Density-matrix bounds for bismuthine (BiH₃) as the orbital space grows

The model geometry is C3v, with these bond lengths in Å: each Bi–H 1.80. Angle: H1–Bi–H2 90°. H(M) is the Coulomb Hamiltonian of 8 electrons in the 4 highest filled orbitals of restricted Hartree–Fock/def2-SVP (core potential on Bi) and the first M − 4 of their MP2 natural virtual orbitals, with 9 inner orbitals (6 a′, 3 a″) kept full. This finite model is defined by its integrals in double precision, and its lower bounds say nothing about the continuum.

Orbitals (Cs labels; main atomic weights; outer means beyond the valence shells):
1 (a′): σ(Bi–H); Bi 6s 71%, H 1s 27%
2 (a′): σ(Bi–H1); Bi 6p 42%, H1 1s 38%
3 (a″): σ(Bi–H2, Bi–H3); H2/H3 1s 56%, Bi 6p 42%
4 (a′): nonbonding; Bi 6p 63%, H 1s 22%
5 (a′): σ*(Bi–H1); Bi 6p 55%, H1 1s 28%
6 (a″): σ*(Bi–H2, Bi–H3); Bi 6p 55%, H2/H3 1s 42%
7 (a′): σ*(Bi–H); H 1s 49%, Bi 6p 34%
8 (a′), 9 (a′), 10 (a″): outer Bi d

E(M) is its lowest singlet eigenvalue, in millihartree (mEh) from the Hartree–Fock determinant Φ, at −215.2524 hartree. How tight are the lower bounds at M = 6, 7, 8 and 10, and does a bound for one space hold in the next?

Energy bounds are rounded outwards (lower ones down, upper ones up), and the tabulated MP2, CCSD and CCSD(T) energies towards E. The gaps and percentages that follow come from the printed numbers.

⟨H⟩ is linear in the one- and two-electron density matrices (the moments), so its minimum under conditions that every state obeys is a lower bound, here certified in interval arithmetic. The minimizing moments are called the optimum. With annihilators a, occupations n = a†a and their total N, ⟨B†B⟩ ≥ 0 for any linear combination B of monomials aa (D), a†a† (Q) or a†a (G). For aaa (T1) or a†aa (T2), the three-electron terms cancel in ⟨B†B + BB†⟩ ≥ 0. The moments are spin-invariant, and obey the sum rules ⟨X(N − 8)⟩ = ⟨XS_z⟩ = 0 for X = 1 or a†a.

The MP2 occupations of orbitals 5 to 10 are 0.023, 0.023, 0.017, 0.0077, 0.0064, 0.0064. Full CI gives the trial states Ψ, which are numerically exact.
M | determinants | totally symmetric singlet functions | distinct moments | E ≤
6 | C(6,4)² = 225 | 57 | 204 | −26.4005
7 | C(7,4)² = 1,225 | 260 | 365 | −54.1759
8 | C(8,4)² = 4,900 | 924 | 616 | −61.9818
10 | C(10,4)² = 44,100 | 7,028 | 1,391 | −77.738

Lower bounds, each with its gap over the correlation energy −E(M) and its seconds:
M | DQ | DQG | DQG+T1 | DQG+T1+T2
6 | −38.85 (47%, 0.02) | −27.447 (4.0%, 0.05) | −26.791 (1.5%, 0.08) | −26.4093 (0.033%, 0.4)
7 | −91.4 (69%, 0.04) | −58.05 (7.2%, 0.09) | −55.449 (2.3%, 0.2) | −54.2055 (0.055%, 1.3)
8 | −173.9 (181%, 0.1) | −72.67 (17%, 0.2) | −65.30 (5.4%, 0.5) | −62.1252 (0.23%, 3.9)
10 | −333 (328%, 0.8) | −98.6 (27%, 1.1) | −85.62 (10%, 2.9) | −78.083 (0.44%, 32)

At M = 6 (moments are uncertified), the DQG optimum violates T1, for example on orbitals 2 [σ(Bi–H1)], 3 [σ(Bi–H2, Bi–H3)], 4 [nonbonding], 5 [σ*(Bi–H1)] and 6 [σ*(Bi–H2, Bi–H3)]. Take B₁ = a₄↑a₃↓a₃↑, B₂ = a₄↑a₂↓a₂↑, B₃ = a₆↓a₆↑a₄↑ and B₄ = a₅↓a₅↑a₄↑ (braces are anticommutators).
rounded mean of | Ψ | DQG
{B₁†, B₁} = n₃↑n₃↓n₄↑ + (1−n₃↑)(1−n₃↓)(1−n₄↑) = 1 − n₃↑ − n₃↓ − n₄↑ + n₃↑n₃↓ + n₃↑n₄↑ + n₃↓n₄↑ | 0.9795 | 0.9801
{B₂†, B₂} = n₂↑n₂↓n₄↑ + (1−n₂↑)(1−n₂↓)(1−n₄↑) | 0.9795 | 0.9801
{B₃†, B₃} = n₄↑n₆↑n₆↓ + (1−n₄↑)(1−n₆↑)(1−n₆↓) | 0.0115 | 0.0105
{B₄†, B₄} = n₄↑n₅↑n₅↓ + (1−n₄↑)(1−n₅↑)(1−n₅↓) | 0.0115 | 0.0105
{B₁†, B₂} = [n₄↑ + (1−n₄↑)]a†₃↑a†₃↓a₂↓a₂↑ = a†₃↑a†₃↓a₂↓a₂↑ | 0.0034 | 0.0023
{B₁†, B₃} = [n₄↑ + (1−n₄↑)]a†₃↑a†₃↓a₆↓a₆↑ = a†₃↑a†₃↓a₆↓a₆↑ | −0.0774 | −0.0853
{B₁†, B₄} = [n₄↑ + (1−n₄↑)]a†₃↑a†₃↓a₅↓a₅↑ = a†₃↑a†₃↓a₅↓a₅↑ | −0.0217 | −0.0136
{B₂†, B₃} = [n₄↑ + (1−n₄↑)]a†₂↑a†₂↓a₆↓a₆↑ = a†₂↑a†₂↓a₆↓a₆↑ | −0.0217 | −0.0136
{B₂†, B₄} = [n₄↑ + (1−n₄↑)]a†₂↑a†₂↓a₅↓a₅↑ = a†₂↑a†₂↓a₅↓a₅↑ | −0.0774 | −0.0853
{B₃†, B₄} = [n₄↑ + (1−n₄↑)]a†₆↑a†₆↓a₅↓a₅↑ = a†₆↑a†₆↓a₅↓a₅↑ | 0.0054 | 0.0063
For B = B₁ − B₂ + 11B₃ − 11B₄, the last column gives ⟨B†B + BB†⟩ = 0.9801 + 0.9801 + 121×0.0105 + 121×0.0105 − 2×0.0023 − 22×0.0853 + 22×0.0136 + 22×0.0136 − 22×0.0853 − 242×0.0063 = −0.1828, against 0.9776 in Ψ. Alone, this 4×4 block gives E ≥ −27.439, closing 0.8% of the gap.

At M = 6, the DQG optimum violates T2, for example on orbitals 2 [σ(Bi–H1)], 3 [σ(Bi–H2, Bi–H3)] and 4 [nonbonding]. Take B₁ = a†₂↓a₄↑a₃↑, B₂ = a†₃↓a₄↑a₂↑ and B₃ = a†₄↓a₃↑a₂↑.
rounded mean of | Ψ | DQG
{B₁†, B₁} = (1−n₂↓)n₃↑n₄↑ + n₂↓(1−n₃↑)(1−n₄↑) = n₂↓ − n₂↓n₃↑ − n₂↓n₄↑ + n₃↑n₄↑ | 0.0067 | 0.0079
{B₂†, B₂} = n₂↑(1−n₃↓)n₄↑ + (1−n₂↑)n₃↓(1−n₄↑) | 0.0067 | 0.0079
{B₃†, B₃} = n₂↑n₃↑(1−n₄↓) + (1−n₂↑)(1−n₃↑)n₄↓ | 0.0063 | 0.0064
{B₁†, B₂} = −[n₄↑ + (1−n₄↑)]a†₃↑a†₃↓a₂↓a₂↑ = −a†₃↑a†₃↓a₂↓a₂↑ | −0.0034 | −0.0023
{B₁†, B₃} = [n₃↑ + (1−n₃↑)]a†₄↑a†₄↓a₂↓a₂↑ = a†₄↑a†₄↓a₂↓a₂↑ | 0.0055 | 0.0068
{B₂†, B₃} = −[n₂↑ + (1−n₂↑)]a†₄↑a†₄↓a₃↓a₃↑ = −a†₄↑a†₄↓a₃↓a₃↑ | −0.0055 | −0.0068
For B = B₁ − B₂ − 2B₃, the last column gives ⟨B†B + BB†⟩ = 0.0079 + 0.0079 + 4×0.0064 + 2×0.0023 − 4×0.0068 − 4×0.0068 = −0.0084, against 0.0014 in Ψ. Alone, this 3×3 block gives E ≥ −27.353, closing 9.0% of the gap.

At M = 7, the DQG optimum violates T1, for example on orbitals 1 [σ(Bi–H)], 4 [nonbonding], 5 [σ*(Bi–H1)] and 6 [σ*(Bi–H2, Bi–H3)]. Take B₁ = a₆↑a₅↑a₄↓ and B₂ = a₆↑a₅↑a₁↓.
rounded mean of | Ψ | DQG
{B₁†, B₁} = n₄↓n₅↑n₆↑ + (1−n₄↓)(1−n₅↑)(1−n₆↑) = 1 − n₄↓ − n₅↑ − n₆↑ + n₄↓n₅↑ + n₄↓n₆↑ + n₅↑n₆↑ | 0.0050 | 0.0047
{B₂†, B₂} = n₁↓n₅↑n₆↑ + (1−n₁↓)(1−n₅↑)(1−n₆↑) | 0.0022 | 0.0040
{B₁†, B₂} = [n₅↑n₆↑ − (1−n₅↑)(1−n₆↑)]a†₄↓a₁↓ = −(1 − n₅↑ − n₆↑)a†₄↓a₁↓ | −0.0024 | −0.0053
In the last column the cross term's size exceeds the Cauchy–Schwarz limit √(0.0047×0.0040) = 0.0043. For B = B₁ + B₂, ⟨B†B + BB†⟩ = 0.0047 + 0.0040 − 2×0.0053 = −0.0019, against 0.0024 in Ψ. Alone, this 2×2 block gains next to nothing.

At M = 7, the DQG optimum violates T2, for example on orbitals 5 [σ*(Bi–H1)], 6 [σ*(Bi–H2, Bi–H3)] and 7 [σ*(Bi–H)]. Take B₁ = a†₅↓a₇↑a₆↑, B₂ = a†₆↓a₇↑a₅↑ and B₃ = a†₇↓a₆↑a₅↑.
rounded mean of | Ψ | DQG
{B₁†, B₁} = (1−n₅↓)n₆↑n₇↑ + n₅↓(1−n₆↑)(1−n₇↑) = n₅↓ − n₅↓n₆↑ − n₅↓n₇↑ + n₆↑n₇↑ | 0.0127 | 0.0140
{B₂†, B₂} = n₅↑(1−n₆↓)n₇↑ + (1−n₅↑)n₆↓(1−n₇↑) | 0.0127 | 0.0140
{B₃†, B₃} = n₅↑n₆↑(1−n₇↓) + (1−n₅↑)(1−n₆↑)n₇↓ | 0.0064 | 0.0050
{B₁†, B₂} = −[n₇↑ + (1−n₇↑)]a†₆↑a†₆↓a₅↓a₅↑ = −a†₆↑a†₆↓a₅↓a₅↑ | −0.0058 | −0.0051
{B₁†, B₃} = [n₆↑ + (1−n₆↑)]a†₇↑a†₇↓a₅↓a₅↑ = a†₇↑a†₇↓a₅↓a₅↑ | 0.0067 | 0.0081
{B₂†, B₃} = −[n₅↑ + (1−n₅↑)]a†₇↑a†₇↓a₆↓a₆↑ = −a†₇↑a†₇↓a₆↓a₆↑ | −0.0067 | −0.0081
For B = B₁ − B₂ − 2B₃, the last column gives ⟨B†B + BB†⟩ = 0.0140 + 0.0140 + 4×0.0050 + 2×0.0051 − 4×0.0081 − 4×0.0081 = −0.0066, against 0.0090 in Ψ. Alone, this 3×3 block gains next to nothing.

The best bounds enclose the fall in E at each step. The last two columns name the first trial state that lies below the smaller space's lower bound.
step | at least | at most | undercuts DQG | undercuts DQ
6 → 7 | −26.4093 − (−54.1759) = 27.7666 | −26.4005 − (−54.2055) = 27.805 | M = 7 | M = 7
7 → 8 | −54.2055 − (−61.9818) = 7.7763 | −54.1759 − (−62.1252) = 7.9493 | M = 8 | none here
8 → 10 | −62.1252 − (−77.738) = 15.6128 | −61.9818 − (−78.083) = 16.1012 | M = 10 | none here
So a bound does not carry over: the best one for M = 6, 7 or 8 is provably false in the next space.

Floating-point approximations, and the side of E(M) on which the bounds put them:
M | MP2 | CCSD | CCSD(T)
6 | −18.2 above | −26.3883 above | −26.4005 undecided
7 | −34.4 above | −54.090 above | −54.1636 above
8 | −41.7 above | −61.50 above | −61.857 above
10 | −56.4 above | −76.42 above | −77.45 above
With all 28 virtual orbitals, MP2 gives −104.4.